The order of the low levels of Be₂H⁷⁺ (isosceles triangle with apex angle 120°, R = 0.8 bohr)

Two electrons move in the continuum around fixed nuclei: Be(1) and H are each a distance R from Be(2), at an angle of 120°, where R = 0.8. In atomic units Ĥ = h₁ + h₂ + 1/r₁₂, with h = −∇²/2 − 4/r_Be(1) − 4/r_Be(2) − 1/r_H. Energies omit the nuclear repulsion, 4/0.8 + 16/0.8 + 4/1.3856 ≈ 27.887. The point group is Cs, with Be(1) at (0.49, 0, 0), Be(2) at (−0.30, −0.12, 0) and H at (−0.80, 0.50, 0). Levels are numbered 1¹A′, 2¹A′, … in each sector. How much of their order can be proved?

Bounds are rounded outwards (lower ones down, upper ones up). Gaps come from the printed numbers.

The states of h below −3.36 are counted by the eigenvalues above 1 of its Birman–Schwinger kernel. Expanding that in 1518 Sturmians, with a bound on the rest, shows that eigenvalue number 14 is at most 0.955, so there are only 13: 9×a′ + 4×a″. Gaussian orbitals |i⟩ approximate those, and 5×a′ + 2×a″ more allow for correlation. Bounds on their residuals prove h ≥ Σ eᵢ|i⟩⟨i| − 3.36(1 − P), where P projects on all 20. These are the main ones used below, with their radius about the centre of charge, their mean inverse distance from each kind of centre (which shows where they sit) and their e:

orbital | √⟨r²⟩ | ⟨1/r_Be(1)⟩ | ⟨1/r_Be(2)⟩ | ⟨1/r_H⟩ | e
1a′ | 0.508 | 2.44 | 2.95 | 1.03 | −15.131
2a′ | 0.618 | 3.04 | 2.56 | 0.98 | −12.227
3a′ | 0.902 | 1.17 | 1.38 | 1.32 | −7.167
1a″ | 0.897 | 1.25 | 1.33 | 0.87 | −6.904
4a′ | 1.2 | 0.96 | 1.27 | 1.11 | −5.942

Without repulsion a configuration has its bare energy, the sum of its e. A state with an electron outside P is only known to lie above −15.131 − 3.36 = −18.491, a ceiling on every bound from these orbitals. Bazley's projection restores part of the repulsion: by Cauchy–Schwarz, 1/r₁₂ is at least the operator that is (Q r₁₂ Q)⁻¹ on a set Q of configurations and 0 elsewhere, so that replacement lowers every level. Here Q holds all 400 products, and the true Ĥ in the same space gives upper bounds (16 s). Each gap is relative to the level's distance below the one-electron ion at −15.129.

level | leading configuration (uncertified) | its bare energy | lower | upper | gap
1¹A′ | (1a′)² 98% | −15.131 − 15.131 = −30.262 | −28.440 | −28.319 | 0.92%
1³A′ | 1a′ 2a′ over 99% | −15.131 − 12.227 = −27.358 | −26.160 | −26.132 | 0.25%
2¹A′ | 1a′ 2a′ 98% | −15.131 − 12.227 = −27.358 | −25.130 | −24.865 | 2.7%
3¹A′ | (2a′)² 96% | −12.227 − 12.227 = −24.454 | −22.716 | −22.516 | 2.7%
2³A′ | 1a′ 3a′ 99% | −15.131 − 7.167 = −22.298 | −21.215 | −21.182 | 0.55%
4¹A′ | 1a′ 3a′ 97% | −15.131 − 7.167 = −22.298 | −21.056 | −20.968 | 1.5%
1³A″ | 1a′ 1a″ 99% | −15.131 − 6.904 = −22.035 | −20.934 | −20.899 | 0.61%
1¹A″ | 1a′ 1a″ 98% | −15.131 − 6.904 = −22.035 | −20.771 | −20.686 | 1.5%
3³A′ | 1a′ 4a′ 99% | −15.131 − 5.942 = −21.073 | −20.164 | −20.133 | 0.62%
5¹A′ | 1a′ 4a′ 97% | −15.131 − 5.942 = −21.073 | −20.049 | −19.963 | 1.8%

The same calculation puts every other level at −19.383 or above, so exactly 6·1 + 4·3 = 18 states lie lower, counting each level's spin and spatial degeneracy. The proved order is 1¹A′ < 1³A′ < 2¹A′ < 3¹A′ < 2³A′ < 4¹A′ < 1³A″ < 1¹A″ < 3³A′ < 5¹A′.

Separate Temple–Lehmann bounds with correlated Gaussians narrow 1¹A′ to [−28.326013, −28.325841], 1³A′ to [−26.1344838, −26.1343881], 2¹A′ to [−24.8847, −24.8835] and 1³A″ to [−20.90411, −20.90280].

Where one configuration makes up at least half of both a triplet and a singlet of the same symmetry, the best of these enclosures test Hund's rule. The means are those of the pure configuration in each spin:

configuration | levels | ⟨r₁₂⟩ | ⟨1/r₁₂⟩ | singlet − triplet | lower level
1a′ 2a′ | 1³A′, 2¹A′ | 0.909, 0.523 | 1.23, 2.61 | [1.2496881, 1.2509838] | triplet
1a′ 3a′ | 2³A′, 4¹A′ | 1.02, 0.921 | 1.14, 1.41 | [0.126, 0.247] | triplet
1a′ 1a″ | 1³A″, 1¹A″ | 1.00, 0.901 | 1.16, 1.43 | [0.13180, 0.21811] | triplet
1a′ 4a′ | 3³A′, 5¹A′ | 1.22, 1.19 | 0.961, 1.17 | [0.084, 0.201] | triplet